Lowest level of a quantum-well structure with 200 meV barriers

In this cross-section the outer rectangles reach to infinity. The inner columns are 3, 4 and 6 nm wide, and the inner rows, from the top, 6 and 4 nm high.

  1    2   [3]   4    5
  6   [7]  [8]  [9]  10
[11] [12] [13]  14   15
 16  [17]  18   19   20

Brackets mark the well material, with V = 0 and effective mass m = 0.2. Elsewhere V = 200 meV and m = 0.22. Bound the lowest level E of −∇·c∇ + V in the plane, where c = (38.1/m) meV·nm², and its binding energy below the continuum of the quantum wells. Where is the coarse lower bound's slack?

Bounds, including those on the binding energy, are rounded outwards (lower ones down, upper ones up). Gaps and binding energies come from the printed bounds.

In meV and nm, c = 190.5 in the well and 173.2 outside. Motion along any one column or row costs at least that line's one-dimensional lowest level ε.

line | well widths | ε ≥
column 1, 6, 11, 16 | 4 nm | 50.1
column 2, 7, 12, 17 | unbounded | 0
column 3, 8, 13, 18 | unbounded | 0
column 4, 9, 14, 19 | 6 nm | 28.7
column 5, 10, 15, 20 | no well | 200
row 1, 2, 3, 4, 5 | 4 nm | 50.1
row 6, 7, 8, 9, 10 | 13 nm | 8.2
row 11, 12, 13, 14, 15 | unbounded | 0
row 16, 17, 18, 19, 20 | 3 nm | 70.4

The outermost lines put the continuum's edge between 50.104 and 50.105. With ε as the potential along the other axis, and the smaller c throughout, the adiabatic bound is E ≥ 12.7 by columns and 14.2 by rows. Hard walls around a 7×10 nm rectangle give E ≤ 190.5×149π²/4900 ≤ 57.2, too high to show binding.

Hersch's method gives each shared border its own number p, and adds p∫ψ² over that border to the energy on one side and −p∫ψ² on the other, which changes nothing in total. Each rectangle then separates into intervals with these Robin coefficients at their ends (c∂ψ/∂n + pψ = 0), and E is at least the lowest rectangle's level. The table gives each interval's two coefficients and its ground state, with rounded constants and coordinates measured within the rectangle, and adds up the exact levels, each rounded down.

rectangle | x ends: ground state | y ends: ground state | level ≥
1 | (open, −158): exp(0.912x) | (−74, open): exp(−0.427y) | 200 − 144.2 − 31.7 = 24.1
2 | (158, −132): sinh(0.761x + 1.2) | (−114, open): exp(−0.658y) | 200 − 100.3 − 75.1 = 24.6
3 | (132, 108): cos(0.466x − 0.98) | (−58, open): exp(−0.304y) | 41.2 − 17.7 = 23.5
4 | (−108, 48): cosh(0.624(6−x) + 0.48) | (−136, open): exp(−0.785y) | 200 − 67.5 − 106.9 = 25.6
5 | (−48, open): exp(−0.277x) | (−168, open): exp(−0.970y) | 200 − 13.4 − 163.0 = 23.6
6 | (open, −152): exp(0.878x) | (−84, 74): cosh(0.485(6−y) + 1.4) | 200 − 133.5 − 40.8 = 25.7
7 | (152, −24): sin(0.269x + 0.33) | (4, 114): sin(0.219(6−y) + 0.35) | 13.8 + 9.1 = 22.9
8 | (24, 32): cos(0.258x − 0.45) | (24, 58): cos(0.235y − 0.49) | 12.6 + 10.4 = 23.0
9 | (−32, 188): sinh(0.106(6−x) + 0.11) | (128, 136): sin(0.363(6−y) + 0.47) | −2.2 + 25.0 = 22.8
10 | (−188, open): exp(−1.09x) | (170, 168): sin(0.395y + 0.38) | 200 − 204.1 + 27.0 = 22.9
11 | (open, −54): exp(0.283x) | (138, 84): sin(0.448y + 0.55) | −15.4 + 38.3 = 22.9
12 | (54, −2): cos(0.262x − 0.83) | (72, −4): sin(0.232y + 0.55) | 13.0 + 10.2 = 23.2
13 | (2, 118): sin(0.292(4−x) + 0.44) | (150, −24): sin(0.186y + 0.23) | 16.2 + 6.5 = 22.7
14 | (−118, 40): cosh(0.682(6−x) + 0.35) | (114, −128): cosh(0.739y + 1.4) | 200 − 80.5 − 94.7 = 24.8
15 | (−40, open): exp(−0.231x) | (154, −170): cosh(0.982y + 1.5) | 200 − 9.3 − 166.9 = 23.8
16 | (open, −106): exp(0.612x) | (open, −138): exp(0.797y) | 200 − 64.9 − 110.0 = 25.1
17 | (106, 90): cos(0.519x − 0.82) | (open, −72): exp(0.378y) | 51.3 − 27.3 = 24.0
18 | (−90, 132): sinh(0.516(4−x) + 0.82) | (open, −150): exp(0.866y) | 200 − 46.2 − 130.0 = 23.8
19 | (−132, 80): cosh(0.762(6−x) + 0.70) | (open, −114): exp(0.658y) | 200 − 100.7 − 75.1 = 24.2
20 | (−80, open): exp(−0.462x) | (open, −154): exp(0.889y) | 200 − 37.0 − 137.0 = 26.0

Hence E ≥ 22.7, set by rectangle 13. Subdividing tightens this. Each row below uses the optimal p on its grid for the lower bound, and Rayleigh–Ritz with piecewise biquadratic functions for the upper one. Those end in exponential tails.

parts per inner side | per open side | numbers p | lower | upper | gap/binding | time
1 | 1 | 31 | 23.14 | 25.77 | 10% | 9 ms
2 | 2 | 142 | 23.79 | 24.42 | 2.4% | 20 ms
4 | 4 | 604 | 24.13 | 24.32 | 0.74% | 50 ms
8 | 8 | 2488 | 24.253 | 24.299 | 0.18% | 0.2 s
16 | 17 | 10676 | 24.286 | 24.298 | 0.047% | 2.0 s

It binds by 25.806 to 25.819 meV (the table divides by the first), where the adiabatic bound allows 36.0 and the certificate 27.5.

With undivided rectangles, the best p makes all 20 levels equal, and their Lagrange multipliers act as probabilities. On the best trial state the 20 inequalities have a total slack of 24.298 − 23.14 ≈ 1.2. The shares, uncertified, are:

rectangle | multiplier | trial probability | slack
8 | 37.5% | 39.5% | 16.8%
9 | 15.7% | 15.4% | 7.9%
7 | 13.7% | 14.5% | 9.3%
13 | 11.6% | 11.7% | 9.9%
12 | 9.8% | 9.0% | 6.8%
3 | 4.5% | 4.0% | 4.2%
11 | 3.4% | 2.3% | 4.2%
17 | 1.2% | 0.9% | 1.5%
14 | 0.6% | 0.7% | 11.5%
6 | 0.6% | 0.6% | 10.4%
4 | 0.5% | 0.5% | 7.8%
2 | 0.3% | 0.4% | 4.7%
18 | 0.3% | 0.3% | 3.2%
16 | 0.2% | 0.1% | 1.4%
the other six together | 0.1% | 0.1% | 0.4%